Is the CCSD density matrix that of any state? Acrylonitrile (H₂CCHCN) with C3–N at 2.3 Å, (8e, 8o)

The model geometry is planar Cs, with these bond lengths in Å: C1–C2 1.33; C2–C3 1.41; C3–N 1.15; C1–H1 1.08; C1–H2 1.08; C2–H3 1.09. Angles: C2–C3–N 180°, C3–C2–C1 123°, H3–C2–C1 122°, H1–C1–C2 122°, H2–C1–C2 122°. Dihedral: C3–C2–C1–H1 0°. From there C3–N is set to 2.3 Å, the pieces moving rigidly. H is the Coulomb Hamiltonian of 8 electrons in the 8 natural orbitals of a ¹A′ CASSCF/cc-pVDZ solution, with 10 inner orbitals (10 a′) kept full. This finite model is defined by its integrals in double precision, and its lower bounds say nothing about the continuum.

Orbitals (Cs labels; main atomic weights):
1 (a″): π(C–C); C2 2p 50%, C1 2p 38%
2 (a′): σ(C3–N); N 2p 46%, C3 2p 29%
3 (a′): in-plane π(C3–N); N 2p 55%, C3 2p 43%
4 (a″): π(C3–N); N 2p 54%, C3 2p 34%
5 (a″): π*(C3–N); N 2p 46%, C3 2p 40%
6 (a′): in-plane π*(C3–N); C3 2p 53%, N 2p 45%
7 (a′): σ*(C3–N); N 2p 54%, C3 2s 22%
8 (a″): π*(C–C); C2 2p 50%, C1 2p 38%

The determinant Φ with occupations |22220000⟩ lies at −169.1026 hartree. E is H's lowest singlet eigenvalue, in millihartree (mEh) from there, and −E will be called the correlation energy. Which positivity conditions do the CCSD moments break, and does that take the CCSD energy below E?

Energy bounds are rounded outwards (lower ones down, upper ones up), and the Hartree–Fock, MP2, CCSD and CCSD(T) energies towards E. The bounds' gaps, and the percentages that follow, come from the printed numbers.

⟨H⟩ is linear in the one- and two-electron density matrices (the moments), so its minimum under conditions that every state obeys is a lower bound, here certified in interval arithmetic. The minimizing moments are called the optimum. With annihilators a, occupations n = a†a and their total N, ⟨B†B⟩ ≥ 0 for any linear combination B of monomials aa (D), a†a† (Q) or a†a (G). For aaa (T1) or a†aa (T2), the three-electron terms cancel in ⟨B†B + BB†⟩ ≥ 0. The moments are spin-invariant, and obey the sum rules ⟨X(N − 8)⟩ = ⟨XS_z⟩ = 0 for X = 1 or a†a.

Full CI (900 ¹A′ functions) gives a state Ψ with the leading weights |22220000⟩ 0.230, |22111100⟩ 0.125, |22202000⟩ 0.109, |22020200⟩ 0.098, |21120110⟩ 0.062, |21211010⟩ 0.060. Ψ proves E ≤ −505.30 and is numerically exact, so a lower bound's gap to that is its own slack. MP2, CCSD (iterated from the CISD amplitudes) and CCSD(T) are floating-point values for the same H, on the restricted Hartree–Fock solution that Φ relaxes to. Its HOMO–LUMO gap is 0.23 hartree. In mEh from Φ, it lies at −179.55, MP2 at −315.98, CCSD at −458.87 and CCSD(T) at −511.95. Counted from Hartree–Fock, as is usual, the correlation energy would be only 325.75 mEh, and the shares of −E below would be 1.6 times as large.

The CCSD moments are symmetrized matrix elements between its left (Λ) and right states. They obey the sum rules and give its energy, but since the two states differ, squares need not be positive. Like the optima, they are uncertified. In this selection, n with no arrow counts both spins, and S is an orbital's spin.
rounded mean of | Ψ | CCSD | DQG+T1+T2 | DQG
n₁ | 1.911 | 1.886 | 1.908 | 1.893
n₂ | 1.523 | 1.746 | 1.536 | 1.619
n₃ | 1.240 | 1.720 | 1.271 | 1.292
n₄ | 1.211 | 1.259 | 1.244 | 1.255
n₅ | 0.790 | 0.744 | 0.756 | 0.714
n₆ | 0.759 | 0.240 | 0.726 | 0.703
n₇ | 0.478 | 0.294 | 0.470 | 0.422
n₈ | 0.088 | 0.111 | 0.090 | 0.102
a†₆↑a†₆↓a₃↓a₃↑ | −0.339 | −0.291 | −0.335 | −0.295
a†₅↑a†₅↓a₄↓a₄↑ | −0.337 | −0.435 | −0.337 | −0.276
a†₇↑a†₇↓a₂↓a₂↑ | −0.288 | −0.180 | −0.283 | −0.288
S₅·S₆ | −0.086 | −0.009 | −0.090 | −0.122
S₃·S₄ | −0.086 | −0.009 | −0.089 | −0.109

An eigenvalue is the least value of a condition's mean square over B with coefficients of norm 1. For the CCSD moments:
condition | eigenvalue | its operator B
D | −0.10 | 0.91 a₆↓a₆↑ + 0.23 a₃↓a₃↑ − 0.22 a₇↓a₇↑ − 0.16 a₆↓a₃↑ + 0.16 a₆↑a₃↓ + …
Q | −0.094 | 0.91 a†₃↑a†₃↓ + 0.26 a†₆↑a†₆↓ + 0.16 a†₃↑a†₆↓ − 0.16 a†₃↓a†₆↑ + 0.14 a†₇↑a†₇↓ + …
G | −0.45 | 0.44 a†₃↑a₆↑ + 0.44 a†₃↓a₆↓ − 0.34 a†₂↑a₇↑ − 0.34 a†₂↓a₇↓ − 0.26 n₅↑ + …
T1 | −0.22 | 0.55 a₄↑a₃↓a₃↑ + 0.51 a₆↑a₄↑a₃↓ − 0.49 a₆↓a₄↑a₃↑ + 0.37 a₆↓a₆↑a₄↑ + 0.11 a₇↑a₄↑a₂↓ + …
T2 | −0.53 | 0.36 a†₃↓a₆↓a₂↑ + 0.33 a†₆↓a₇↑a₃↓ + 0.29 a†₃↑a₆↑a₂↑ + 0.24 a†₆↑a₇↑a₃↑ − 0.24 n₇↑a₂↑ + …

CCSD violates D, for example on orbitals 3 [in-plane π(C3–N)] and 6 [in-plane π*(C3–N)]. Take B₁ = a₃↓a₃↑ and B₂ = a₆↓a₆↑.
rounded mean of | Ψ | CCSD
B₁†B₁ = n₃↑n₃↓ | 0.484 | 0.759
B₂†B₂ = n₆↑n₆↓ | 0.243 | 0.019
B₁†B₂ = a†₃↑a†₃↓a₆↓a₆↑ | −0.339 | −0.291
In the last column the cross term's size exceeds the Cauchy–Schwarz limit √(0.759×0.019) = 0.120. For B = B₁ + 2B₂, ⟨B†B⟩ = 0.759 + 4×0.019 − 4×0.291 = −0.329, against 0.100 in Ψ.

CCSD violates Q, for example on orbitals 3 [in-plane π(C3–N)] and 6 [in-plane π*(C3–N)]. Take B₁ = a†₆↑a†₆↓ and B₂ = a†₃↑a†₃↓.
rounded mean of | Ψ | CCSD
B₁†B₁ = (1−n₆↑)(1−n₆↓) = 1 − n₆↑ − n₆↓ + n₆↑n₆↓ | 0.484 | 0.779
B₂†B₂ = (1−n₃↑)(1−n₃↓) = 1 − n₃↑ − n₃↓ + n₃↑n₃↓ | 0.244 | 0.039
B₁†B₂ = a₆↓a₆↑a†₃↑a†₃↓ = a†₃↑a†₃↓a₆↓a₆↑ | −0.339 | −0.291
In the last column the cross term's size exceeds the Cauchy–Schwarz limit √(0.779×0.039) = 0.174. For B = B₁ + 2B₂, ⟨B†B⟩ = 0.779 + 4×0.039 − 4×0.291 = −0.229, against 0.104 in Ψ.

CCSD violates G, for example on orbitals 6 [in-plane π*(C3–N)] and 7 [σ*(C3–N)]. Take B₁ = a†₆↑a₇↓ and B₂ = a†₇↑a₆↓.
rounded mean of | Ψ | CCSD
B₁†B₁ = (1−n₆↑)n₇↓ = n₇↓ − n₆↑n₇↓ | 0.109 | 0.037
B₂†B₂ = n₆↓(1−n₇↑) = n₆↓ − n₆↓n₇↑ | 0.250 | 0.010
B₁†B₂ = a†₇↓a₆↑a†₇↑a₆↓ = −a†₇↑a†₇↓a₆↓a₆↑ | −0.015 | −0.094
In the last column the cross term's size exceeds the Cauchy–Schwarz limit √(0.037×0.010) = 0.019. For B = B₁ + B₂, ⟨B†B⟩ = 0.037 + 0.010 − 2×0.094 = −0.141, against 0.329 in Ψ.

CCSD violates T1, for example on orbitals 3 [in-plane π(C3–N)], 6 [in-plane π*(C3–N)] and 7 [σ*(C3–N)]. Take B₁ = a₇↑a₆↓a₆↑ and B₂ = a₇↑a₃↓a₃↑ (braces are anticommutators).
rounded mean of | Ψ | CCSD
{B₁†, B₁} = n₆↑n₆↓n₇↑ + (1−n₆↑)(1−n₆↓)(1−n₇↑) = 1 − n₆↑ − n₆↓ − n₇↑ + n₆↑n₆↓ + n₆↑n₇↑ + n₆↓n₇↑ | 0.458 | 0.751
{B₂†, B₂} = n₃↑n₃↓n₇↑ + (1−n₃↑)(1−n₃↓)(1−n₇↑) | 0.268 | 0.014
{B₁†, B₂} = [n₇↑ + (1−n₇↑)]a†₆↑a†₆↓a₃↓a₃↑ = a†₆↑a†₆↓a₃↓a₃↑ | −0.339 | −0.291
In the last column the cross term's size exceeds the Cauchy–Schwarz limit √(0.751×0.014) = 0.103. For B = B₁ + 2B₂, ⟨B†B + BB†⟩ = 0.751 + 4×0.014 − 4×0.291 = −0.357, against 0.174 in Ψ.

CCSD violates T2, for example on orbitals 3 [in-plane π(C3–N)], 6 [in-plane π*(C3–N)] and 7 [σ*(C3–N)]. Take B₁ = a†₃↑a₇↑a₆↑ and B₂ = a†₆↓a₇↑a₃↓.
rounded mean of | Ψ | CCSD
{B₁†, B₁} = (1−n₃↑)n₆↑n₇↑ + n₃↑(1−n₆↑)(1−n₇↑) = n₃↑ − n₃↑n₆↑ − n₃↑n₇↑ + n₆↑n₇↑ | 0.494 | 0.743
{B₂†, B₂} = n₃↓(1−n₆↓)n₇↑ + (1−n₃↓)n₆↓(1−n₇↑) | 0.304 | 0.005
{B₁†, B₂} = [n₇↑ + (1−n₇↑)]a†₆↑a†₆↓a₃↓a₃↑ = a†₆↑a†₆↓a₃↓a₃↑ | −0.339 | −0.291
In the last column the cross term's size exceeds the Cauchy–Schwarz limit √(0.743×0.005) = 0.061. For B = B₁ + 2B₂, ⟨B†B + BB†⟩ = 0.743 + 4×0.005 − 4×0.291 = −0.401, against 0.354 in Ψ.

The lower bounds L are:
conditions | L | gap over −E | seconds
DQ | −2813.13 | 457% | 0.3
DQG | −527.55 | 4.4% | 0.4
DQG+T1 | −513.59 | 1.6% | 0.7
DQG+T1+T2 | −507.80 | 0.49% | 6.2
Each comes with an identity ⟨H⟩ − L = a sum of squares, which holds for any moments that obey the sum rules. Split by condition, the certificates found give, in mEh:
certificate | moments | D | Q | G | T1 | T2 | rounding | ⟨H⟩ − L
DQ | Ψ | 1158.02 | 1149.80 | – | – | – | 0.01 | 2307.83
DQ | CCSD | 1168.49 | 1185.77 | – | – | – | 0.00 | 2354.26
DQG | Ψ | 2.15 | 3.83 | 16.26 | – | – | 0.01 | 22.25
DQG | CCSD | 10.26 | 13.29 | 45.13 | – | – | 0.00 | 68.68
DQG+T1 | Ψ | 0.55 | 0.74 | 2.97 | 4.02 | – | 0.01 | 8.29
DQG+T1 | CCSD | 3.71 | 6.08 | 25.91 | 19.03 | – | −0.01 | 54.72
DQG+T1+T2 | Ψ | 0.13 | 0.23 | 0.51 | 0.18 | 1.45 | 0.00 | 2.50
DQG+T1+T2 | CCSD | −1.47 | 6.40 | 17.26 | 4.64 | 22.10 | 0.00 | 48.93

CCSD is at least 46.43 mEh above E (about 9.2% of −E), although no state has its moments. Only DQG+T1+T2 shows that CCSD(T) is below E, and puts it at least 4.15 mEh below (about 0.82% of −E). MP2 is at least 189.32 mEh above E (about 37% of −E).